The magnetization curve of a spin-½ Heisenberg strip with three sites, one triangle and one pendant spin per cell

Each cell n ∈ ℤ has spins aₙ, bₙ and cₙ of length ½ (ħ = 1), and

H = H₀ − h Sᶻ_total, with H₀ = Σₙ [aₙ·bₙ + 1.5 (aₙ·cₙ + cₙ·aₙ₊₁) + 0.5 aₙ·aₙ₊₁].

Bound M, the ground state's Sᶻ per cell, for h ≥ 0.

Bounds on energies, M and h are rounded outwards (lower ones down, upper ones up). Widths come from the printed bounds.

Let e(h) be the ground-state energy per cell. At h = 1.5, the translates of

K = a₂·b₂ + 1.5 a₂·c₂ + 0.25 c₁·a₂ + 1.25 c₂·a₃ + 0.5 a₂·a₃ − aᶻ₂ − 0.5 aᶻ₃ − 1.5 bᶻ₂ − 1.5 cᶻ₂

add up to H. The lowest sectors of K begin at −2.157 for total Sᶻ = −½ (10 states), −2.333 for ½ (10), −2.324 for 3/2 (5) and −1.125 for 5/2 (1). So e(1.5) ≥ −2.333.

Below, L ≤ e comes in the same way from clusters of up to ten spins, with the best added operator that cancels between translates. These are separate certificates, which are not printed, and L(1.5) = −2.2593 improves on the bound from K. A matrix-product state with ⟨H₀⟩ ≤ ε and magnetization m (both rounded safely) gives e ≤ U = ε − hm, rounded up. Reversing all spins shows that M ≥ 0 for h > 0. A ground state at h is a trial state at h′, so (h′ − h)M ≤ U(h) − L(h′), and the best h′ on each side gives the last column. A cluster certificate proves M = 1.5 for h > 3.323.

h | ε | m | U | L | proved M
0 | −1.5076 | 0.5 | −1.5076 | −1.5093 | within ±0.51
0.3 | −1.5076 | 0.5 | −1.6576 | −1.6588 | 0.4943 to 0.5015
0.6 | −1.5076 | 0.5 | −1.8076 | −1.8088 | 0.4971 to 0.5019
0.9 | −1.5076 | 0.5 | −1.9576 | −1.9589 | 0.4981 to 0.5029
1.2 | −1.5076 | 0.5 | −2.1076 | −2.109 | 0.4986 to 0.5057
1.5 | −1.5076 | 0.5 | −2.2576 | −2.2593 | 0.49 to 0.67
1.8 | −1.172 | 0.7041 | −2.4393 | −2.457 | 0.60 to 0.82
2.1 | −0.9828 | 0.8014 | −2.6657 | −2.684 | 0.69 to 0.90
2.4 | −0.7885 | 0.8878 | −2.9192 | −2.935 | 0.78 to 0.99
2.7 | −0.4999 | 1 | −3.1999 | −3.214 | 0.88 to 1.03
3 | −0.4999 | 1 | −3.4999 | −3.5084 | 0.95 to 1.11
3.3 | 0.4441 | 1.2946 | −3.828 | −3.8314 | 1.06 to 1.49
3.6 | 1.125 | 1.5 | −4.275 | −4.275 | 1.5

The trial energy −1.5076 − 0.5h exceeds L(0) by at most 0.0017 and L(1.5) by at most 0.0017, so 0.5 − 0.0017/h ≤ M ≤ 0.5 + 0.0017/(1.5 − h) in between. For 0.375 ≤ h ≤ 1.125, this keeps M within 0.4954 to 0.5046, where 1/2 is 1/3 of saturation. The trial state at h = 0 has, averaged over n, ⟨aᶻₙ⟩ = −0.242, ⟨bᶻₙ⟩ = 0.412, ⟨cᶻₙ⟩ = 0.330, ⟨aₙ·bₙ⟩ = −0.414, ⟨aₙ·cₙ⟩ = −0.387, ⟨cₙ·aₙ₊₁⟩ = −0.387 and ⟨aₙ·aₙ₊₁⟩ = 0.132.

The trial states stay at m ≈ 1 (2/3 of saturation) from h = 2.7 to 3, but with U − L up to 0.0141 there, M is held only loosely. The trial state at h = 2.7 has, averaged over n, ⟨aᶻₙ⟩ = 0.163, ⟨bᶻₙ⟩ = 0.489, ⟨cᶻₙ⟩ = 0.349, ⟨aₙ·bₙ⟩ = 0.014, ⟨aₙ·cₙ⟩ = −0.171, ⟨cₙ·aₙ₊₁⟩ = −0.171 and ⟨aₙ·aₙ₊₁⟩ = −0.004.

At h = 0.9, the rows 0 and 1.5 give (−1.5093 + 1.9576)/0.9 ≤ M ≤ (−1.9576 + 2.2593)/0.6. That interval depends on the cluster (a run of sites in the order a₁, b₁, c₁, a₂, …) as follows. The row c₁…a₃ beats the −2.333 of K on the same cluster, because K has only simple weights and no other added operator.

best of up to three clusters of each length, by the sum of both L | L(0) | L(1.5) | M(0.9) | width, as a part of saturation | time
a₁…a₂ | −1.992 | −2.35 | 0 to 0.66 | 44% | 0.09 s
c₁…a₃ | −1.57 | −2.313 | 0.43 to 0.60 | 11% | 0.1 s
a₁…c₂ | −1.542 | −2.294 | 0.461 to 0.561 | 6.7% | 0.2 s
a₁…a₃ | −1.533 | −2.276 | 0.471 to 0.531 | 4.0% | 0.3 s
c₁…a₄ | −1.51341 | −2.2653 | 0.493 to 0.513 | 1.3% | 0.6 s
a₁…c₃ | −1.5128 | −2.2628 | 0.494 to 0.509 | 1.0% | 2 s
first table (up to 10 spins) | −1.5093 | −2.2593 | 0.4981 to 0.5029 | 0.32% | 12 s

The rounded table can't prove an exactly flat plateau, but it limits how wide one can be. A state of magnetization M has ⟨H₀⟩ ≥ L + hM for every row of the first table. To be a ground state it must lie at or below every trial energy, which is possible only between the fields listed here for chosen values of M.

M | ⟨H₀⟩ ≥ | lowest h | highest h
0 | −1.5093 | 0 | (−1.5076 + 1.5093)/0.5 ≤ 0.01
1/2 | −1.5088 | 0 | (−1.172 + 1.5088)/(0.7041 − 0.5) ≤ 1.66
1 | −0.5084 | (−0.5084 + 0.7885)/(1 − 0.8878) ≥ 2.49 | (0.4441 + 0.5084)/(1.2946 − 1) ≤ 3.24